Confining the equilibrium size of ¹A₁ in two electrons on charges 1/3, 1, 1, 1 and 1 (centred tetrahedron)

Two electrons move in the continuum around fixed point charges: X(2), X(3), X(4) and X(5) form a regular tetrahedron, at a distance R from X(1) at its centre. In atomic units Ĥ = h₁ + h₂ + 1/r₁₂ + C/R, with h = −∇²/2 − (1/3)/r_X(1) − 1/r_X(2) − 1/r_X(3) − 1/r_X(4) − 1/r_X(5). Here C/R is the centres' exact repulsion, so C is 4·(1/3)/1 + 6·1/1.633 ≈ 5.008. The point group is Td, with X(1) at (0, 0, 0)R and X(2) at (0.58, 0.58, 0.58)R and the others placed by symmetry. E(R) is the lowest level in ¹A₁ (totally symmetric). Where is its minimum, with the shape held fixed?

Bounds are rounded outwards (lower ones down, upper ones up), C is rounded down in the bound for small R, and each chord's constant term comes from its rounded slope. Gaps and the percentage come from the printed numbers, and the gaps are rounded up.

At each size, h is replaced by certified lower bounds on its levels, and 1/r₁₂ by the smaller (Q r₁₂ Q)⁻¹ on a set Q of orbital pairs. That is Bazley's lower bound on E, and it also gives a ρ below the next level. A normalized ψ of K correlated Gaussians gives the upper bound λ, with residual r = (Ĥ − λ)ψ. For a shift c that makes Ĥ + c positive, (Ĥ − E)(Ĥ − ρ)/(Ĥ + c) ≥ 0. This weighted form of Temple's inequality puts E within the gap μ(ρ + c)/(ρ − λ) of λ, for a certified μ ≥ ⟨r|(Ĥ + c)⁻¹|r⟩, rounded up far enough to cover the rounding of λ. An uncertified scan with a small basis locates the well and guides the choice of sizes. At R = 2.2, where ρ = −0.112 and c = 3.024:

K | λ | weighted gap
8 | −0.7683 | 0.00423·2.912/0.6563 ≤ 0.0188
16 | −0.76998 | 0.000722·2.912/0.65798 ≤ 0.00320
32 | −0.770246 | 8.63×10⁻⁵·2.912/0.658246 ≤ 0.000382
64 | −0.7702764 | 7.88×10⁻⁶·2.912/0.6582764 ≤ 0.0000349

The well's lowest upper bound is U = −0.7702764, at R = 2.2. Other sizes, each with its own c, can do with fewer Gaussians where they lie well above that:

R | Bazley | ρ | K | λ | weighted gap | best lower bound L | seconds
1.1 | −0.5146 | 0.840 | 8 | −0.4884 | 0.00443·3.988/1.3284 ≤ 0.0133 | −0.5017 | 9.7
1.88 | −0.7709 | 0.048 | 32 | −0.761607 | 7.81×10⁻⁵·2.885/0.809607 ≤ 0.000279 | −0.761886 | 24
2.11 | −0.7790 | −0.072 | 64 | −0.7696557 | 8.84×10⁻⁶·2.855/0.6976557 ≤ 0.0000362 | −0.7696919 | 65
2.175 | −0.7787 | −0.101 | 64 | −0.7702077 | 8.21×10⁻⁶·2.897/0.6692077 ≤ 0.0000356 | −0.7702433 | 70
2.2 | −0.7785 | −0.112 | 64 | −0.7702764 | 7.88×10⁻⁶·2.912/0.6582764 ≤ 0.0000349 | −0.7703113 | 72
2.25 | −0.7779 | −0.133 | 64 | −0.7702066 | 8.59×10⁻⁶·2.942/0.6372066 ≤ 0.0000397 | −0.7702463 | 70
2.31 | −0.7770 | −0.152 | 64 | −0.7698079 | 7.78×10⁻⁶·2.781/0.6178079 ≤ 0.0000351 | −0.7698430 | 73
2.5 | −0.7725 | −0.219 | 64 | −0.7669277 | 1.10×10⁻⁵·2.878/0.5479277 ≤ 0.0000578 | −0.7669855 | 65
3 | −0.7595 | −0.351 | 32 | −0.755256 | 0.000118·3.08/0.404256 ≤ 0.000900 | −0.756156 | 23
3.5 | −0.7497 | −0.431 | 32 | −0.747006 | 9.24×10⁻⁵·3.239/0.316006 ≤ 0.000948 | −0.747954 | 21
3.8 | −0.7478 | −0.467 | 64 | −0.7456931 | 8.40×10⁻⁶·3.116/0.2786931 ≤ 0.0000940 | −0.7457871 | 57
4 | −0.7483 | −0.485 | 16 | −0.74607 | 0.000763·3.164/0.26107 ≤ 0.00925 | −0.7483 | 8.6
5 | −0.7666 | −0.553 | 64 | −0.7649132 | 3.95×10⁻⁶·3.346/0.2119132 ≤ 0.0000624 | −0.7649756 | 66

Scaling lengths by R turns R²Ĥ into a kinetic energy plus R times a fixed potential, so R²E is concave and lies above its chords. Between sizes a and b, R²(E − U) is therefore at least its own chord less |U|(R − a)(b − R). Give each size with L > U the reach w = R√((L − U)/|U|), rounded down. By Cauchy–Schwarz, E stays above U between two sizes whose reaches add up to more than the step between them:

R | L − U | w | w + next w, against the step
1.1 | 0.2685764 | 0.649 | 0.845 > 0.78
1.88 | 0.0083904 | 0.196 | 0.2541 > 0.23
2.11 | 0.0005845 | 0.0581 | 0.0723 > 0.065
2.175 | 0.0000331 | 0.0142 | —
2.2 | −0.0000349 | no reach | —
2.25 | 0.0000301 | 0.014 | 0.0687 > 0.06
2.31 | 0.0004334 | 0.0547 | 0.2177 > 0.19
2.5 | 0.0032909 | 0.163 | 0.569 > 0.5
3 | 0.0141204 | 0.406 | 1.001 > 0.5
3.5 | 0.0223224 | 0.595 | 1.272 > 0.3
3.8 | 0.0244893 | 0.677 | 1.352 > 0.2
4 | 0.0219764 | 0.675 | 1.089 > 1
5 | 0.0053008 | 0.414 | —

For small R, uniting the centres and dropping the electrons' repulsion (1s², charge 13/3) gives E ≥ −169/9 + 5.0075/R, which is at least 6.25 up to R = 0.2. Its reach there is 0.603, and 1.252 > 0.9 joins it to R = 1.1. Over R ≤ 5, then, E is lowest between R = 2.175 and 2.25 (±1.7%), which proves a local minimum. The chords there, rounded down to R²E ≥ 3.7142477 − 3.3829793R and 3.7985623 − 3.4213041R, keep E above −0.770315 and −0.770379, so that minimum is in [−0.770379, −0.7702764]. E is at least −0.7457871 at R = 3.8 and down to −0.7649132 or less at 5, so a barrier separates the well from the latter size. Scaling a trial function of kinetic energy T from its own size a gives E(R) ≤ T(a/R)² + (λ − T)(a/R). That is weakest between R = 4 and 5, where T = 0.7729 and 0.8984, and keeps E below −0.739 all the way. So the barrier is between 0.0244893 and 0.031379 high. The minimum is at least 0.229621 above separated centres with one 1s electron on a charge 1 and one 1s electron on another charge 1 (−1/2 − 1/2 = −1). Bazley's bounds alone first exceed U at R = 1.1 and 3, going outwards.